Enclosing the natural occupation numbers of bromobenzene

Bromobenzene, C₆H₅Br, is the planar ring C(Br)–CH–CH–CH–CH–CH, numbered 1 to 6 in that order, with Br7 on C1. The ring atoms lie on a circle in the yz plane, with z pointing from its centre to C1 and numbers increasing from +z towards +y, and outside bonds are radial. Its bonds, and their symmetric copies, are C1–C2 = 1.40, C2–C3 = 1.40, C3–C4 = 1.40, C1–Br7 = 1.91 and C–H = 1.09 Å. Ĥ is the Coulomb Hamiltonian of 8 π electrons (68 more are frozen) in 7 orbitals: π₁² π₂² π₃² π₄² of Hartree–Fock (RHF) in cc-pVDZ, and the 3 virtual π combinations closest to the STO-3G space. Its rounded integrals define a finite-basis problem, not the continuum one. Energies are in mEh, with totals counted from E(RHF) = −2802.522 Eh. The Fock levels are π₁ −528 (24% on C1), π₂ −436 (67% on Br7), π₃ −350, π₄ −333 (26% on C4), π₅ 217, π₆ 224 and π₇ 445. Percentages are uncertified weights of orbitals on atoms and, below, of vectors in excitations i → a of the RHF determinant (only the largest are listed).

ψ is the lowest of 260 ¹A₁ states (in C₂v), and n₁ ≥ … ≥ n₇ are the eigenvalues of its spin-summed one-electron density matrix. Given sharp floors L under its energy and β under the next level, bound them from the energies E and occupations of trial states φ: the normalized Møller–Plesset wavefunctions through a given order. Bounds are rounded outwards. Widths are taken from the printed bounds; other table entries, intermediate steps and diagnostics use unrounded values.

As an exception, sums of occupations come from their rounded bounds. The margin (±) from Weyl's inequality is rounded up.

The second ¹A₁ level (21% π₁ → π₅), rounded down, is β = 306. A verified Cholesky factorization of Ĥ − β plus a rank-one term proves that only ψ lies below it (this step needs the whole matrix, and is not timed below). A converged Temple bound gives L ≈ −67.156. By Eckart, the angle between φ and ψ has sin²θ ≤ (E − L)/(β − L). Half of any orbital's occupation is a probability, sin²α, and no measurement separates two states by more than their angle, so α moves by at most θ. By min–max this holds for each n_k.

Order 2 lies 4.7365 above L, so θ ≤ arcsin √(4.7365/373.156) ≈ 0.1130. Its n₅ = 0.0464 has α = 0.1529, so ψ's lies between 2 sin²(0.1529 − θ) and 2 sin²(0.1529 + θ), in [0.003, 0.138]. Its n₄ = 1.9548 has α = 1.4198, so ψ's lies between 2 sin²(1.4198 − θ) and 2 sin²(1.4198 + θ), in [1.863, 1.998]. Weyl's inequality with the trace distance gives only n₅ = 0.0464 ± 0.226, which does not even prove it positive. The last column divides by the uncertified true n₅ = 0.0797.
φ | dimension | ms to find φ | E − L | θ ≤ | true θ (uncertified) | n₄ of φ | of ψ | n₅ of φ | of ψ | width/n₅
RHF | 1 | <0.1 | 67.2 | 0.439 | 0.31 | 2 | [1.640, 2] | 0 | [0, 0.360] | 4.5
order 1 | 51 | 0.3 | 15.2 | 0.204 | 0.16 | 1.9750 | [1.807, 2] | 0.0255 | [0, 0.194] | 2.4
order 2 | 222 | 0.5 | 4.74 | 0.113 | 0.089 | 1.9548 | [1.863, 1.998] | 0.0464 | [0.003, 0.138] | 1.7
order 3 | 260 | 0.7 | 1.48 | 0.0630 | 0.049 | 1.9411 | [1.891, 1.977] | 0.0602 | [0.024, 0.111] | 1.1
order 4 | 260 | 0.8 | 0.438 | 0.0343 | 0.026 | 1.9324 | [1.905, 1.955] | 0.0689 | [0.046, 0.097] | 0.64
order 6 | 260 | 1 | 0.0307 | 0.00908 | 0.0064 | 1.9243 | [1.917, 1.932] | 0.0771 | [0.070, 0.085] | 0.19
order 8 | 260 | 1 | 0.00143 | 0.00196 | 0.0011 | 1.9221 | [1.9205, 1.9236] | 0.0793 | [0.0777, 0.0809] | 0.040

With order 8's θ ≤ 0.00196:
occupation | φ's natural orbital | in φ | α | in ψ
n₁ | 71% π₂ | 1.9998 | 1.5600 | [1.99967, 1.99985]
n₂ | 86% π₁ | 1.9655 | 1.4392 | [1.9645, 1.9666]
n₃ | 100% π₃ | 1.9226 | 1.3727 | [1.9210, 1.9241]
n₄ | 84% π₄ | 1.9221 | 1.3721 | [1.9205, 1.9236]
n₅ | 100% π₅ | 0.0793 | 0.2005 | [0.0777, 0.0809]
n₆ | 100% π₆ | 0.0785 | 0.1994 | [0.0769, 0.0801]
n₇ | 100% π₇ | 0.0323 | 0.1274 | [0.0313, 0.0333]

The weak occupations, from n₅ on, add up to [0.1859, 0.1943], while 8 less the others gives [0.1858, 0.1944]. Between 0.02 and 1.98, a common rule for choosing active orbitals, lie n₂ to n₇, and provably no others. Lowering L by 0.1 would widen n₅ to [0.066, 0.093], by 1 to [0.043, 0.125] and by 10 to [0.002, 0.252].